LiHe⁴⁺ at a bond length of 4, 3pπ state: a lower bound for an excited state, by cutting at its nodes

An electron moves around two fixed nuclei on the z axis: A, of charge 3, at z = −2, and B, of charge 2, at z = 2. Its distances are a from A and b from B. In atomic units, without the constant Coulomb energy between A and B,
  H = −∇²/2 + V, with V = −3/a − 2/b.
Use the prolate spheroidal coordinates λ = (a + b)/4 and μ = (a − b)/4, and let p = λ² − μ², so that λ ≥ 1, −1 ≤ μ ≤ 1 and V = μ/(2p) − 5λ/(2p). The eigenfunctions with angular momentum 1 about the axis can be taken to be (x + iy) times a function of λ times a function of μ. E is the energy of the one with one node in λ and no nodes in μ, named here by its united-atom limit. Numerically, E ≈ −0.857265 (computed). The task is to prove E ≥ −0.858 without a basis set.

With the factor x + iy taken out, 8p(H + 0.858) acts as the sum of
  L = −(λ² − 1)∂²/∂λ² − 4λ∂/∂λ + 6.864λ² − 20λ and
  M = −(1 − μ²)∂²/∂μ² + 4μ∂/∂μ + 4μ − 6.864μ².
Let F be L's eigenvalue with one node, and G be M's with no nodes. If −0.858 is replaced by a higher energy, F + G falls, because p > 0, and it vanishes at E. So the claim is that F + G ≥ 0. Numerically F ≈ 2.9516 and G ≈ −2.9325, so the two lower bounds can afford to lose 0.0191 between them.

To bound an eigenvalue with n nodes, cut the range at any n points. Vanishing there is n conditions, so by the min–max principle the eigenvalue is at least the lowest of the pieces' own lowest eigenvalues, for functions that vanish at the cuts. Nothing is lost if the cuts are at the true nodes. By Barta's inequality, a piece's lowest eigenvalue is at least the infimum of w = Lφ/φ, or Mφ/φ, for any smooth φ that is positive inside it. Take φ to be exp(−S) times a factor that vanishes at the cuts, with separate coefficients in S on each piece. Each round works on one variable, and first tries moving its cuts, if any are free to move. If there are none, or that wins back too little of the loss, it adds a term instead. The terms to try are drawn at random from a short list, with some constants sized from the computed mean of λ on its outermost piece. They are judged by the total over the pieces, since moving the cuts can share out a gain. Optimized values are only computed. The losses come from the printed numbers, as does the final percentage, which is rounded up.

A hydrogen-like 3p orbital with this energy has its radial node at r ≈ 1.53. At that distance from the axis in the midplane, λ = √(1 + 0.25r²), so first cut at λ = 1.3. With only λ in S, some piece has no bound (computed), so include ln(λ) too.
On 1 ≤ λ ≤ 1.3, with φ = (1.3 − λ) exp(−αλ − β ln(λ)),
  w = −β(λ² − 1)/λ² + 4β + (4α − 20)λ + 6.864λ² − 2β(λ² − 1)/(λ(1.3 − λ)) − 2α(λ² − 1)/(1.3 − λ) + 4λ/(1.3 − λ) − (β/λ + α)²(λ² − 1).
The best choice is α ≈ 4.422 and β ≈ −0.9832, for which inf w ≈ 14.0.
On λ ≥ 1.3, with φ = (λ − 1.3) exp(−αλ − β ln(λ)),
  w = −β(λ² − 1)/λ² + 4β + (4α − 20)λ + 6.864λ² + 2β(λ² − 1)/(λ(λ − 1.3)) + 2α(λ² − 1)/(λ − 1.3) − 4λ/(λ − 1.3) − (β/λ + α)²(λ² − 1).
The best choice is α ≈ 0.834 and β ≈ 3.82, for which inf w ≈ −4.4.

μ needs no cut.
On −1 ≤ μ ≤ 1, with φ = exp(−αμ),
  w = −α²(1 − μ²) + (4 − 4α)μ − 6.864μ².
The best choice is α ≈ 1.000, for which inf w ≈ −6.9.

Round 1. The bounds lose 7.4 on F and 4.0 on G, so work on F. The lowest piece is λ ≥ 1.3. A piece's level rises as it shrinks, so adjust the cut numerically, towards equal bounds. Rounded, the new cut is at λ = 1.536, and inf w on the pieces is 2.9249 and 2.9228.

Round 2. The bounds lose 0.029 on F and 4.0 on G, so work on G. The best S is about μ, for which w is −5.7, −2.5, −1.0, −1.9 and −4.8 at μ = −0.9, −0.5, 0, 0.4 and 0.8. Try another term in S:
  term | inf w
  1/(2 + μ) | −4.200
  ln(1 + μ²) | −3.296
  ln(2 − μ) | −2.971
  μ³ | −6.864
Keep ln(2 − μ), so that S = αμ + β ln(2 − μ).

Round 3. The bounds lose 0.029 on F and 0.039 on G, so work on G. The best S is about 3.2237μ + 3.66 ln(2 − μ), for which w is −2.912, −2.958, −2.857, −2.933 and −2.675 at μ = −0.9, −0.5, 0, 0.4 and 0.8. Try another term in S:
  term | inf w
  1/(2 + μ) | −2.9508
  ln(1 + μ²) | −2.9508
  μ² | −2.9423
  μ⁴ | −2.9496
Keep μ², so that S = αμ + β ln(2 − μ) + γμ².

Round 4. The bounds lose 0.029 on F and 0.0098 on G, so work on F. An attempt to move the cut gains little. The piece whose bound is furthest below its own computed level is λ ≥ 1.536, where the best S is about 2.53344λ − 0.42 ln(λ), for which w is 3.025, 2.967, 2.937, 4.323 and 14.740 at λ = 1.6, 2, 2.7, 4.5 and 8. Try another term in S:
  term | inf w on each piece
  1/(1 + λ) | 2.9317, 2.9272
  ln(1 + λ) | 2.9319, 2.9678
  ln(3 + λ) | 2.9315, 2.9520
  1/(3 + λ) | 2.9318, 2.9684
Keep 1/(3 + λ), which has the highest total, so that S = αλ + β ln(λ) + γ/(3 + λ).

Round 5. The bounds lose 0.020 on F and 0.0098 on G, so work on F. The lowest piece is 1 ≤ λ ≤ 1.536. A piece's level rises as it shrinks, so adjust the cut numerically, towards equal bounds. Rounded, the new cut is at λ = 1.53527, and inf w on the pieces is 2.9513 and 2.9514.

The bounds are now about 2.9513 and −2.9423, whose sum is safely positive. So it is enough to prove F ≥ 2.947 and G ≥ −2.947. On each piece, try subsets of the terms, and keep the fewest that leave room for rounding. Round their coefficients one at a time, optimizing the rest again. With these rounded coefficients, each piece's inequality is one for a polynomial on an interval, and is proved by Bernstein subdivision:
  1 ≤ λ ≤ 1.53527: φ = (1.53527 − λ) exp(−S) with S = 2.576λ − 0.11 ln(λ) + 5/(3 + λ) gives w ≥ 2.947
  λ ≥ 1.53527: φ = (λ − 1.53527) exp(−S) with S = 2.5756λ − 0.137 ln(λ) + 4.6/(3 + λ) gives w ≥ 2.947
  −1 ≤ μ ≤ 1: φ = exp(−S) with S = 3.82μ + 4.86 ln(2 − μ) + 0.11μ² gives w ≥ −2.947
Hence F + G ≥ 0, and E ≥ −0.858, which is within 0.086% of the computed E.